A Delsarte–Yudin test of the axes through the roots of E₈ as a ground state of 1/(r² + 2) on ℝP⁷

N = 120 undirected axes in ℝ⁸ act as classical particles. Two at an angle θ have the distance r = sin θ. The energy E sums 1/(r² + 2) over all 7140 pairs, and E₀ is its minimum. The candidate is the axes through the roots of E₈, normalized.

Bounds are rounded outwards (lower ones down, upper ones up).

The Coxeter number is 30, so there are 8 × 30 roots. Each has its negative, 2 × 30 − 4 = 56 roots at 60°, as many at 120°, and the rest at 90°. Opposite points share an axis, so the counts at ± each inner product are added and halved.

With t = cos²θ, a pair has f(t) = 1/(3 − t). The zonal polynomials of ℝP⁷ are P₁ = (8t − 1)/7, P₂ = (40t² − 20t + 1)/21, P₃ = (896t³ − 840t² + 180t − 5)/231, P₄ = (3840t⁴ − 5376t³ + 2240t² − 280t + 5)/429, … Decimals are calculated from unrounded values, and then rounded.
t | partners n | f | P₁ | P₂ | P₃ | P₄
0 | 63 | 1/3 | −1/7 | 1/21 | −5/231 | 5/429
1/4 | 56 | 4/11 | 1/7 | −1/14 | 1/154 | 2/143
So E/N = ½ Σ n f = 455/22. The candidate's structure factors S_k = 1 + Σ n P_k are S₁ = 0, S₂ = 0, S₃ = 0, S₄ = 360/143, so it's a 3-design. Any configuration's S_k are sums of squares, and for h = Σ c_k P_k,
2E/N = 120c₀ − h(1) + Σ n (f − h) + Σ_(k≥1) c_k S_k.
A bound needs h ≤ f and c₁, c₂, … ≥ 0.

Equality needs h to touch f at each of the candidate's values of t, tangentially except at 0. That takes degree 2, which the design's strength covers. The divided differences of f at 0, 1/4, 1/4 are
order 0: 1/3, 4/11, 4/11
order 1: 4/33, 16/121
order 2: 16/363
Newton's products expand as
t = 1/8 + (7/8) P₁
t(t − 1/4) = 1/160 + (7/32) P₁ + (21/40) P₂
So h = 211/605 + (14/121) P₁ + (14/605) P₂. The slack f − h = (16/363)t(t − 1/4)²/(3 − t) is nonnegative on [0, 1).

Hence E₀/N ≥ (120c₀ − h(1))/2 = (120 × 211/605 − 59/121)/2. Both slack sums vanish exactly on the candidate, so it is a ground state, and 20.6818181 ≤ E₀/N ≤ 20.6818182. Newton's products have no negative coefficient on P₁, P₂, …, so the proof works for every f with nonnegative derivatives: the candidate is universally optimal in Cohn and Kumar's sense.

Lower degrees give 20.642 (degree 1, contacts at 0.118).